Weighted clusters for the transverse-field Ising ferromagnet on the rhombus-decorated diamond lattice, h = 1.5

Spins 1/2 with Pauli matrices X, Y, Z sit on the infinite diamond lattice with every bond replaced by two paths of two bonds. Its 3D cell has ten sites (A1, A2, B1 to B8), and B7(0,0,−1) is B7 shifted by (0,0,−1) cells. Each cell's 16 bonds are equivalent, with J = −1: A1–B1, A1–B2, A1–B3, A1–B4, A1–B5, A1–B6, A1–B7(0,0,−1), A1–B8(0,1,0), A2–B1, A2–B2, A2–B3(0,−1,0), A2–B4(0,0,1), A2–B5(−1,0,0), A2–B6(−1,0,0), A2–B7, A2–B8.
H = Σ J ZᵢZⱼ − h Σ Xᵢ counts each bond once, with h = 1.5. Bound the ground-state energy per site, e.

Bounds are rounded outwards (lower ones down, upper ones up), and a tiny safety margin can shift even round values. Gaps and percentages come from the printed numbers.

Let z be the mean of ⟨ZZ⟩ over the bonds and x(A), x(B) those of ⟨X⟩ over each letter's sites. Then e = −1.6 z − 0.3 x(A) − 1.2 x(B). A site's X term anticommutes with its half of its bonds, of norm 4 at an A site and 1 at a B site. Their squares add, so e ≥ −(1/5)√(1.5² + 4²) − (4/5)√(1.5² + 1²) ≥ −2.2967.

Any state bounds e from above. These repeat a unit along the given cell vectors, perhaps with commuting or disjoint gates on top, so that interval arithmetic can evaluate them on the infinite lattice.
optimized unit | repeated by | e ≤
ten unentangled spins | (1,0,0) (0,1,0) (0,0,1) | −2.0348
ten spins with 16 commuting gates exp(−iθSᶻSᶻ), one a bond, in local axes | (1,0,0) (0,1,0) (0,0,1) | −2.0371
one 11-site and one 9-site cluster | (1,0,0) (0,1,2) (0,1,0) | −2.0363
one 10-site cluster joined by two 4-site gates | (1,0,0) (0,1,0) (0,0,1) | −2.0373

For Anderson's cluster bound, spread one cell's total couplings, −16 for z, −3 for x(A) and −12 for x(B), over the matching terms in a cluster, to make an operator W. Averaged over its symmetry copies, ⟨W⟩ = 10e in the ground state, so e ≥ λ/10 for its lowest eigenvalue λ. The weights can be tuned, and other terms added with weights that cancel over equivalent places, since neither changes that average. These are six of 36 clusters tried with tuned weights, each the best trade-off of bound and simplicity in its size range, except II, picked as a weaker contrast:
I, a square: A1, B1, A2, B2
II, A1 with four of its eight neighbours: A1, B1, B4, B6, B8(0,1,0)
III, A1 with five of its eight neighbours and one further site: A1, B1, B2, B3, B5, B7(0,0,−1), A2
IV, a bond with four of its eight neighbours and three further sites: A1, B1, A2, B4, B6, B8(0,1,0), A2(1,0,0), A2(0,1,0), A2(0,0,−1)
V, A1 with six of its eight neighbours and three further sites: A1, B3, B5, B7(0,0,−1), B4, B6, B8(0,1,0), A2(1,0,0), A2(0,1,0), A2(0,0,−1)
VI, A1 with its eight neighbours and four further sites: A1, B1, B2, B3, B4, B5, B6, B7(0,0,−1), B8(0,1,0), A2, A2(1,0,0), A2(0,1,0), A2(0,0,−1)

The table has certified lower bounds on e, with the number of free weights in brackets. The gap is from a row's best bound to the best trial state's energy, relative to that energy's magnitude, 2.0373.
cluster | sites | bonds | equal weights | tuned weights | added pair terms | added three-site terms | gap | seconds
I | 4 | 4 | −2.0685 | none free | none free | none free | 1.5% | <0.1
II | 5 | 4 | −2.0781 | none free | none free | none free | 2.0% | <0.1
III | 7 | 7 | −2.0825 | −2.0470 (7) | −2.0469 (18) | −2.0469 (50) | 0.47% | 0.4
IV | 9 | 8 | −2.0626 | −2.0421 (2) | −2.0420 (4) | −2.0420 (6) | 0.23% | 0.5
V | 10 | 12 | −2.0536 | −2.0397 (2) | −2.0396 (4) | −2.0396 (11) | 0.11% | 0.6
VI | 13 | 16 | −2.0567 | −2.0381 (2) | −2.0380 (4) | not run | 0.034% | 5
On VI, tuned weights close 96% of the gap from −2.0567 and added pair terms 0.52%. The 4 sites of I beat the 5 of II by 0.0096.

Number the sites of V from 1 to 10. Each row's terms share its weight evenly.
for | terms | equal weight | mean in a ground state of that W | tuned weight
z | 1–2, 1–3, 1–4, 1–5, 1–6, 1–7 | −8 | 0.759 | −12.3
z | 2–9, 3–8, 4–10, 5–10, 6–8, 7–9 | −8 | 0.728 | −3.7
x(A) | 1 | −0.75 | 0.157 | −2.3
x(A) | 8, 9, 10 | −2.25 | 0.417 | −0.7
x(B) | 2, 3, 4, 5, 6, 7 | −12 | 0.632 | −12
Equal weights let x(A) be 0.157 on site 1 but 0.417 on the equivalent site 8. Tuning gives these two terms the weights −2.3 and −0.23, and both means become 0.265 in a mixture of the tuned W's lowest states. With these rounded weights, interval Cholesky factorization proves W ≥ −20.3967, so e ≥ −2.0397.

The best lower bound is the table's entry for VI with added pair terms, whose certificate isn't printed. So −2.0380 ≤ e ≤ −2.0373. Quantum Monte Carlo on 640 sites at temperature 1/10 gives an uncertified −2.0378 ± 0.0005.

Retuning cluster V, without added terms, at other values of h gives these bounds, beside its uncertified means:
h | e ≥ | z | x(A) | x(B)
0 | −1.6001 | 1.00 | 0.00 | 0.00
0.5 | −1.6526 | 0.97 | 0.07 | 0.24
1 | −1.8035 | 0.88 | 0.15 | 0.45
2 | −2.3535 | 0.59 | 0.46 | 0.77
2.5 | −2.7417 | 0.40 | 0.69 | 0.88
3.5 | −3.6469 | 0.21 | 0.89 | 0.96
Used as a trial state at another h, the original ground state has energy e + (−0.2 x(A) − 0.8 x(B))(h − 1.5), which can't be below that row's bound. Since e ≤ −2.0373, h = 2 gives 0.2 x(A) + 0.8 x(B) ≤ (−2.3535 + 2.0373)/(−0.5) ≤ 0.633 and h = 1 gives 0.2 x(A) + 0.8 x(B) ≥ (−1.8035 + 2.0373)/0.5 ≥ 0.467.